Exactly solvable pieces for the spin-1/2 Heisenberg model on the bilayer breathing kagome lattice, J = (1, 2/3, 1/4)

Spins 1/2 sit on the infinite bilayer breathing kagome lattice. Its 2D cell has six sites (A1 to A6), and A2(1,−1) is A2 shifted by (1,−1) cells. Each cell's 15 bonds form three symmetry classes:
class 1, J₁ = 1: A1–A2, A1–A3, A2–A3, A4–A5, A4–A6, A5–A6 (in a layer, making triangles)
class 2, J₂ = 2/3: A1–A2(1,−1), A1–A3(0,−1), A2–A3(−1,0), A4–A5(0,−1), A4–A6(1,−1), A5–A6(1,0) (in a layer, making triangles)
class 3, J₃ = 1/4: A1–A4, A2–A6, A3–A5 (rungs, making dimers)
H = Σ J Sᵢ·Sⱼ counts each bond once, with ħ = 1. Bound the ground-state energy per site, e.

Decimal bounds are rounded outwards (lower ones down, upper ones up). Gaps and percentages come from the printed numbers.

Let cₖ be the mean of ⟨S·S⟩ over class k. The classes have 1, 1 and 1/2 bonds per site, so e = c₁ + (2/3)c₂ + (1/8)c₃. An operator inequality on a small piece, averaged over its symmetry copies, constrains c₁, c₂ and c₃ in any state. Minimizing e under such constraints gives a lower bound. A piece's sites are numbered as listed, and a sum of spins shares its letter with its quantum number.

Single bonds allow −3/4 ≤ c₁, c₂, c₃ ≤ 1/4, so e ≥ −43/32, with the optimum c = (−3/4, −3/4, −3/4).

Stars.
(a) On the three-arm star {A1, A2, A3, A4}, K = S₂+S₃+S₄ and T = S₁+K give S₁·K = (1/2)T(T+1) − (1/2)K(K+1) − 3/8, with minimum −5/4 at (K, T) = (3/2, 1) (next −3/4 at (1/2, 0), then 1/4 at (1/2, 1)). Its bonds 1–2, 1–3 (class 1) and 1–4 (class 3) give 2c₁ + c₃ ≥ −5/4, which the last optimum's −9/4 violates.
(b) The three-arm star {A1, A2, A3, A3(0,−1)} has the levels of (a). Its bonds 1–2, 1–3 (class 1) and 1–4 (class 2) give 2c₁ + c₂ ≥ −5/4, which the last optimum's −9/4 violates.
(c) On the four-arm star {A1, A2, A3, A3(0,−1), A2(1,−1)}, K = S₂+S₃+S₄+S₅ and T = S₁+K give S₁·K = (1/2)T(T+1) − (1/2)K(K+1) − 3/8, with minimum −3/2 at (K, T) = (2, 3/2) (next −1 at (1, 1/2), then 0 at (0, 1/2)). Its bonds 1–2, 1–3 (class 1) and 1–4, 1–5 (class 2) give 2c₁ + 2c₂ ≥ −3/2, which the last optimum's −3 violates.
By (a), (b) and (c), e = (1/8)(2c₁ + c₃) + (1/12)(2c₁ + c₂) + (7/24)(2c₁ + 2c₂) ≥ −5/32 − 5/48 − 7/16 = −67/96, now at c = (−1/2, −1/4, −1/4).

Simplices.
(d) On the triangle {A1, A3(0,−1), A2(1,−1)}, T = S₁+S₂+S₃ gives S₁·S₂ + S₁·S₃ + S₂·S₃ = (1/2)T(T+1) − 9/8, with minimum −3/4 at T = 1/2 (next 3/4 at 3/2). Its three bonds of class 2 give 3c₂ ≥ −3/4, which the last optimum's −3/4 just meets.
(e) The triangle {A1, A2, A3} has the levels of (d). Its three bonds of class 1 give 3c₁ ≥ −3/4, which the last optimum's −3/2 violates.
The new optimum also rests on a piece of an earlier kind.
(f) The three-arm star {A1, A4, A3(0,−1), A2(1,−1)} has the levels of (a). Its bonds 1–3, 1–4 (class 2) and 1–2 (class 3) give 2c₂ + c₃ ≥ −5/4, which the last optimum's −3/4 satisfies.
By (f), (d) and (e), e = (1/8)(2c₂ + c₃) + (5/36)(3c₂) + (1/3)(3c₁) ≥ −5/32 − 5/48 − 1/4 = −49/96, now at c = (−1/4, −1/4, −3/4).

Complete multipartite pieces gain nothing, as c = (−1/4, −1/4, −3/4) still satisfies both inequalities kept for these pieces: 2c₁ + 2c₃ ≥ −2, from equal weights on the square {A1, A5, A3, A4} (opposite corners first); and 2c₂ + 2c₃ ≥ −2, from equal weights on the square {A1, A5(0,−1), A4, A3(0,−1)} (opposite corners first).

Pieces with weighted inner bonds.
(g) On the 6-site piece {A1, A4, A2, A3, A3(0,−1), A2(1,−1)}, K = S₃+S₄, L = S₅+S₆, M = S₂+K+L and T = S₁+M give 2S₁·M + S₅·S₆ + S₃·S₄ = T(T+1) − M(M+1) + (1/2)L(L+1) + (1/2)K(K+1) − 9/4, with minimum −3 at (K, L, M, T) = (0, 0, 1/2, 0), (0, 1, 3/2, 1) and (1, 1, 5/2, 2) (next −2 at (0, 1, 1/2, 0) and (1, 1, 3/2, 1)), up to swapping like groups of sites. Its bonds 1–3, 1–4, 3–4 (class 1), 1–5, 1–6, 5–6 (class 2) and 1–2 (class 3), counted with their weights, give 5c₁ + 5c₂ + 2c₃ ≥ −3, which the last optimum's −4 violates.
By (d), (e) and (g), e = (17/144)(3c₂) + (11/48)(3c₁) + (1/16)(5c₁ + 5c₂ + 2c₃) ≥ −17/192 − 11/64 − 3/16 = −43/96, now at c = (−1/4, −1/4, −1/4).

Trial states give upper bounds.
Point the spins in a plane, with A1 at 0°, A2 at 120°, A3 at 240°, A4 at 180°, A5 at 60°, A6 at 300° in every cell. Then c₁ = (1/4)cos 120°, c₂ = (1/4)cos 120° and c₃ = (1/4)cos 180°, so e ≤ −23/96 < −0.2395.
Put A3, A4 and A6 down and A1, A2 and A5 up in every cell. Then 4 of 6, 4 of 6 and 3 of 3 bonds are antiparallel, so c = (−1/12, −1/12, −1/4) and e ≤ −49/288 < −0.1701.
On each antiparallel bond of class 1 or 2, with i up and j down, now apply exp(−2iθ SˣᵢSʸⱼ), and write s = sin θ, u = cos θ. These gates commute, and a partner of spin S shortens a site's mean spin by u^(2S). Summing 2S over a site's partners gives m = 2 (A1, A2, A4, A6) and 4 (A3, A5). With g = uᵐ⁻¹, a gated bond's ⟨S·S⟩ is multiplied by gᵢgⱼ + s(gᵢ + gⱼ), and any other's by u^(2S) for each partner that its ends don't share:
  c₁ = (1/12)u² − (1/6)u⁴ − (1/6)su − (1/6)su³
  c₂ = (1/12)u² − (1/6)u⁴ − (1/6)su − (1/6)su³
  c₃ = −(1/6)u⁴ − (1/12)u⁸
At s = 0.39, c ≈ (−0.1598, −0.1598, −0.1629) and e ≤ −0.2866.
Or isolate the bonds {A1, A2} and {A4, A6} and the bond {A3, A5}, repeated in every cell. Rotation-averaged ground states make all other bonds vanish. So e ≤ (−2 × 3/4 − 3/16)/6 = −9/32 = −0.28125.

Each row keeps the pieces above it, except in the last column. Gaps run from the exact fractions above to the −0.2866 of the gated state, relative to its magnitude.
pieces added | inequalities kept for these pieces (the strongest for each left side) | e ≥ | gap | e ≥ from these and single bonds
single bonds | 6 | −1.3438 | 369% | −1.3438
stars | 13 | −0.6980 | 144% | −0.6980
simplices | 2 | −0.5105 | 78% | −0.5105
complete multipartite pieces | 2 | −0.5105 | 78% | −1.2813
pieces with weighted inner bonds | 26 | −0.4480 | 56% | −0.4827
The last column also rests on:
  5c₁ + 2c₃ ≥ −9/4, from weights 2 (1–2, 1–3, 1–4) and 1 (3–4) on the tailed triangle {A1, A4, A2, A3}
  5c₁ + 2c₂ ≥ −9/4, from weights 2 (1–2, 1–3, 1–4) and 1 (3–4) on the tailed triangle {A1, A3(0,−1), A2, A3}
  3c₁ + 3c₂ ≥ −3/2, from weights 1 (1–2, 1–3, 1–4, 1–5, 2–3, 4–5) on the bow tie {A1, A2, A3, A3(0,−1), A2(1,−1)}
  for simplices, e = (1/8)c₃ + (2/9)(3c₂) + (1/3)(3c₁) ≥ −3/32 − 1/6 − 1/4 = −49/96
  for complete multipartite pieces, e = (7/8)c₁ + (2/3)c₂ + (1/16)(2c₁ + 2c₃) ≥ −21/32 − 1/2 − 1/8 = −41/32
  for pieces with weighted inner bonds, e = (1/16)(5c₁ + 2c₃) + (1/144)(5c₁ + 2c₂) + (47/216)(3c₁ + 3c₂) ≥ −9/64 − 1/64 − 47/144 = −139/288
Of the inequalities kept in all rows together, 31 aren't printed above, as no bound in the table needs them.

So −0.4480 ≤ e ≤ −0.2866. The gated state leaves slack 0.2706 in (d), 0.2706 in (e) and 1.0762 in (g). Multiplied by 17/144, 11/48 and 1/16, that is 20%, 38% and 42% of the gap of 0.1614. With e ≤ −0.2866, single bonds and the lettered inequalities force −0.250 ≤ c₁ ≤ −0.026; −0.250 ≤ c₂ ≤ 0.086.

Varying J₃ alone also uses:
  5c₁ + 2c₃ ≥ −9/4, as above
The bound is then a broken line:
J₃ | optimal c | e ≥
0 to 8/15 | (−1/4, −1/4, −1/4) | −5/12 − (1/8)J₃
8/15 to 4/5 | (−1/4, −3/20, −1/2) | −7/20 − (1/4)J₃
4/5 to 2 | (−3/20, −3/20, −3/4) | −1/4 − (3/8)J₃